Casimir bounds for Cr₁₄Fe as a centred cube with capped faces and no cube edges

Sites 1…14 are Cr³⁺ (s = 3/2); site 15 is Fe³⁺ (s = 5/2). H = Σ J Sᵢ·Sⱼ over 32 bonds (model values, cm⁻¹):
J = 10 on 1–9, 1–11, 1–13, 1–15, 2–10, 2–11, 2–13, 2–15, 3–9, 3–12, 3–13, 3–15, 4–10, 4–12, 4–13, 4–15, 5–9, 5–11, 5–14, 5–15, 6–10, 6–11, 6–14, 6–15, 7–9, 7–12, 7–14, 7–15, 8–10, 8–12, 8–14, 8–15
Bound E₀, the lowest of its 1.6×10⁹ energies, by splitting H into solvable pieces.

Bounds are rounded outwards (lower ones down, upper ones up). Gaps, the slack and its shares come from the printed numbers.

If H is a sum of pieces, E₀ is at least the sum of their lowest eigenvalues. S(A) sums the spins on the sites A, so S(A)² = Σ s(s+1) + 2Σ Sᵢ·Sⱼ. Two such spins of sizes a and b, coupled to c (written a ⊗ b → c), have S(A)·S(B) = [c(c+1) − a(a+1) − b(b+1)]/2. Images are under the 48 symmetries generated by (3 5)(4 6)(11 13)(12 14), (2 3)(6 7)(9 11)(10 12) and (1 2)(3 4)(5 6)(7 8)(9 10).

Minimizing each bond, E₀ ≥ −24×10×(3/2)×(3/2 + 1) − 8×10×(3/2)×(5/2 + 1) = −1320. That would need S₁₅·S(1…8) = −8×5.25 = −42, below its minimum −32.5.

A star is a site with some of its neighbours. A linear program shares the couplings among stars:
  10 S₁₅·S(1…8) ≥ −10×(5/2)×(12 + 1) = −325
  10 S₉·S(1,3,5,7) ≥ −10×(3/2)×(6 + 1) = −105 [6 images]
So E₀ ≥ −325 − 6×105 = −955. Bicliques such as S(9,15)·S(1,3,5,7) gain nothing.

Any state's mean energy bounds E₀ from above. A collinear state with 9…15 down satisfies every bond and gives −8×37.5 − 24×22.5 = −840. In a coupled state Sᵢ acts as gᵢS(A) (projection theorem), with g = 1 at first. Joining A to B adds the energy K times the product S(A)·S(B), where K = Σ J gᵢgⱼ over the bonds between them:
  Align S(1…8) to 12: g = 1/8.
  Align S(9…15) to 23/2: g = 3/23 for s = 3/2 and 5/23 for s = 5/2.
  S(1…8) with S(9…15), 12 ⊗ 23/2 → 1/2: product (0.75 − 156 − 143.75)/2 = −149.5, K = 24×10×(1/8)×(3/23) + 8×10×(1/8)×(5/23) = 140/23, energy −910.
So E₀ ≤ −910, with S = 1/2.

method | certified E₀ | relative gap to −933.26
32 bonds | ≥ −1320.00 | 41%
+ 401 stars | ≥ −955.00 | 2.3%
+ 90 bicliques | ≥ −955.00 | 2.3%
+ mixtures of S(A)², S(B)², S(A)·S(B) on pairs, ≤ 6 connected sites, stars or bicliques (0.1 s) | ≥ −955.00 | 2.3%
SDP, ⟨O†O⟩ ≥ 0 for O linear in the spins (9 moments, <0.1 s) | ≥ −1358.26 | 46%
SDP, O quadratic (201 moments, 0.3 s) | ≥ −934.35 | 0.12%
collinear | ≤ −840.00 | 10%
coupled | ≤ −910.00 | 2.5%
matrix-product state (80 multiplets kept, S = 1/2, 3 s) | ≤ −933.26 | 0

Uncertified ⟨Sᵢ·Sⱼ⟩, averaged over images, in the matrix-product state (coupled state in brackets): −2.55 (−2.44) on 1–9, −4.00 (−4.06) on 1–15. The last split's slack, −933.26 + 955 = 21.74, divides among its pieces by how far their means in that state (from unrounded correlations) exceed their minima:
piece | mean | minimum | share with images
10 S₉·S(1,3,5,7) | −102.18 | −105 | 78%
10 S₁₅·S(1…8) | −320.2 | −325 | 22%